Two-sided bounds for a Dirac particle in the exponential well

In the continuum in three dimensions (ħ = c = 1, unit mass), the radial Dirac equations are G′ + κG/r = (1 + E − V)F and F′ − κF/r = (1 − E + V)G, with V = −1.6e^(−0.05r). Bound the lowest level above −1 for κ = −1 (1s1/2), κ = −2 (2p3/2) and κ = 1 (2p1/2). Errors are relative to the binding energy 1 − E.

Bounds are rounded outwards (lower ones down, upper ones up). Errors come from the printed numbers.

Eliminating F shows that Q = ∫[(G′ + κG/r)²/(1 + E − V) + (1 − E + V)G²] dr vanishes on an eigenfunction. Its denominator is positive for E > −1, as V ≤ 0. Completing the square with any guess y(r) for −F/G gives Q ≥ ∫(1 + y²)(L − E)G² dr, where L = V + (1 − y² + y′ − 2κy/r)/(1 + y²). So E ≥ inf L. Since Q falls as E rises, any G with Q < 0 at a trial energy under 1 puts a level below it (Talman's minimax). Averages are taken in G². From a simple start, and with coefficients from convex optimization, each step adds the term that does best and can be rounded and proved in interval arithmetic, with near ties going to the shorter formula. A few of the others, picked by rank, are compared with it, using unrounded and uncertified optima. The tables give L at a few radii, the lower bound's error, and the time to round and prove it. Errors are measured from the middle of a validated node count's interval.

Take κ = −1 (1s1/2).
1. With y = 0.2, L = V + (0.96 + 0.4/r)/1.04 ≥ −0.336, tightest at r ≈ 2.3.
2. Adding 1/(10 + r) removes 98% of the error. That gain would be 97% as large with e^(−0.2r) and 48% with r/(0.25 + r²). With y = 0.937 − 9.28/(10 + r), y′ + 2y/r = 1.874/r − 9.28(20 + r)/(r(10 + r)²) and L ≥ −0.27833, tightest at r ≈ 1.2 and 3.8.
3. Adding r e^(−r) removes 51% of the error. That gain would be 78% as large with r/(100 + r²) and 8.9% with 1/(0.1 + r). With y = 0.957 − 9.57/(10 + r) + 0.0147r e^(−r), y′ + 2y/r = 1.914/r − 9.57(20 + r)/(r(10 + r)²) + 0.0147(3 − r)e^(−r) and L ≥ −0.27784, tightest at r ≈ 1.7 and 3.8.
4. Adding r/(1 + r²) removes 29% of the error. That gain would be 82% as large with r/√(0.25 + r²) and 13% with 1/(1 + r). With y = 0.962 − 9.62/(10 + r) + 0.024r e^(−r) − 0.0087r/(1 + r²), y′ + 2y/r = 1.924/r − 9.62(20 + r)/(r(10 + r)²) + 0.024(3 − r)e^(−r) − 0.0087(3 + r²)/(1 + r²)² and L ≥ −0.2777, tightest at r ≈ 1.9 and 3.8.
A node count gives −0.2773617 < E < −0.2773616.
step | L(0.6) | L(1.6) | L(2.8) | L(4.4) | L(7) | error | time
1 | 0.011 | −0.314 | −0.331 | −0.274 | −0.149 | 4.6% | 20 ms
2 | −0.27365 | −0.27804 | −0.27788 | −0.27799 | −0.26808 | 0.076% | 0.1 s
3 | −0.27554 | −0.27783 | −0.27769 | −0.27770 | −0.27037 | 0.037% | 0.2 s
4 | −0.27757 | −0.27766 | −0.27763 | −0.27758 | −0.27104 | 0.026% | 0.5 s
G = r e^(−0.48r) has ⟨V⟩ = −7077888/5151505 ≈ −1.37395 and ⟨0.48²/(0.736 − V)⟩ ≈ 0.10956, whose sum is below −1.264, so E ≤ −0.264 (1.0%). G = r e^(−0.915√(r² + 25)) has ⟨V⟩ ≈ −1.38284644 and ⟨(0.915r/√(25 + r²))²/(0.72273 − V)⟩ ≈ 0.10556655, whose sum is below −1.27727, so E ≤ −0.27727 (0.0072%). The Schrödinger equation gives about −0.27511, rest mass included, which these bounds exclude even without the node count.

Take κ = −2 (2p3/2).
1. With y = 0.25, L = V + (0.9375 + 1/r)/1.0625 ≥ −0.194, tightest at r ≈ 3.8.
2. Adding r e^(−0.05r) removes 98% of the error. That gain would be 97% as large with r/(400 + r²). With y = 0.02 + 0.0692r e^(−0.05r), y′ + 4y/r = 0.08/r + 0.00346(100 − r)e^(−0.05r) and L ≥ −0.14978, tightest at r ≈ 2.4 and 5.3.
3. Adding r/(4 + r²) removes 32% of the error. That gain would be 71% as large with r e^(−2r). With y = 0.001 + 0.0717r e^(−0.05r) + 0.0524r/(4 + r²), y′ + 4y/r = 0.004/r + 0.003585(100 − r)e^(−0.05r) + 0.0524(20 + 3r²)/(4 + r²)² and L ≥ −0.14953, tightest at r ≈ 2.6 and 5.2.
A node count gives −0.1489969 < E < −0.1489968.
step | L(1) | L(2.8) | L(4.2) | L(5.9) | L(9) | error | time
1 | 0.302 | −0.172 | −0.190 | −0.149 | −0.033 | 3.9% | 10 ms
2 | −0.1337 | −0.14962 | −0.14949 | −0.14958 | −0.1380 | 0.068% | 80 ms
3 | −0.14723 | −0.14950 | −0.14937 | −0.14933 | −0.1386 | 0.046% | 0.2 s
G = r² e^(−0.56r) has ⟨V⟩ ≈ −1.286118 and ⟨0.56²/(0.8605 − V)⟩ ≈ 0.146593, whose sum is below −1.1395, so E ≤ −0.1395 (0.83%). G = r² e^(−0.963√(r² + 36)) has ⟨V⟩ ≈ −1.29468992 and ⟨(0.963r/√(36 + r²))²/(0.85106 − V)⟩ ≈ 0.14574352, whose sum is below −1.14894, so E ≤ −0.14894 (0.0049%).

Take κ = 1 (2p1/2).
1. With y = −1.25/r + 0.2, y′ − 2y/r = 3.75/r² − 0.4/r and L ≥ −0.205, tightest at r ≈ 0 and 3.6.
2. Adding r e^(−0.05r) removes 98% of the error. That gain would be 97% as large with r/(400 + r²). With y = −1.229/r − 0.012 + 0.0684r e^(−0.05r), y′ − 2y/r = 3.687/r² + 0.024/r − 0.00342(20 + r)e^(−0.05r) and L ≥ −0.16056, tightest at r ≈ 5.2.
3. Adding r e^(−0.5r) removes 62% of the error. That gain would be 71% as large with r/(4 + r²). With y = −1.165/r − 0.126 + 0.088r e^(−0.05r) + 0.06353r e^(−0.5r), y′ − 2y/r = 3.495/r² + 0.252/r − 0.0044(20 + r)e^(−0.05r) − 0.031765(2 + r)e^(−0.5r) and L ≥ −0.16006, tightest at r ≈ 1.8 and 3.8.
A node count gives −0.159750 < E < −0.159749.
step | L(1) | L(2.5) | L(4) | L(5.8) | L(8) | error | time
1 | 0.023 | −0.173 | −0.202 | −0.155 | −0.068 | 3.9% | 70 ms
2 | −0.15390 | −0.16046 | −0.16023 | −0.16035 | −0.15375 | 0.070% | 0.2 s
3 | −0.15455 | −0.15991 | −0.16005 | −0.16001 | −0.15887 | 0.027% | 0.4 s
G = r² e^(−0.57r) has ⟨V⟩ ≈ −1.290950 and ⟨(3/r − 0.57)²/(0.8495 − V)⟩ ≈ 0.140378, whose sum is below −1.1505, so E ≤ −0.1505 (0.80%). G = r² e^(−0.983√(r² + 36)) has ⟨V⟩ ≈ −1.2981352 and ⟨(3/r − 0.983r/√(36 + r²))²/(0.84036 − V)⟩ ≈ 0.1384903, whose sum is below −1.15964, so E ≤ −0.15964 (0.0094%).

Without the node counts, the best bounds above put E(−2) − E(−1) between 0.1277 and 0.1288, and E(1) − E(−2) between −0.0112 and −0.0101, which fixes the sign of this spin–orbit splitting.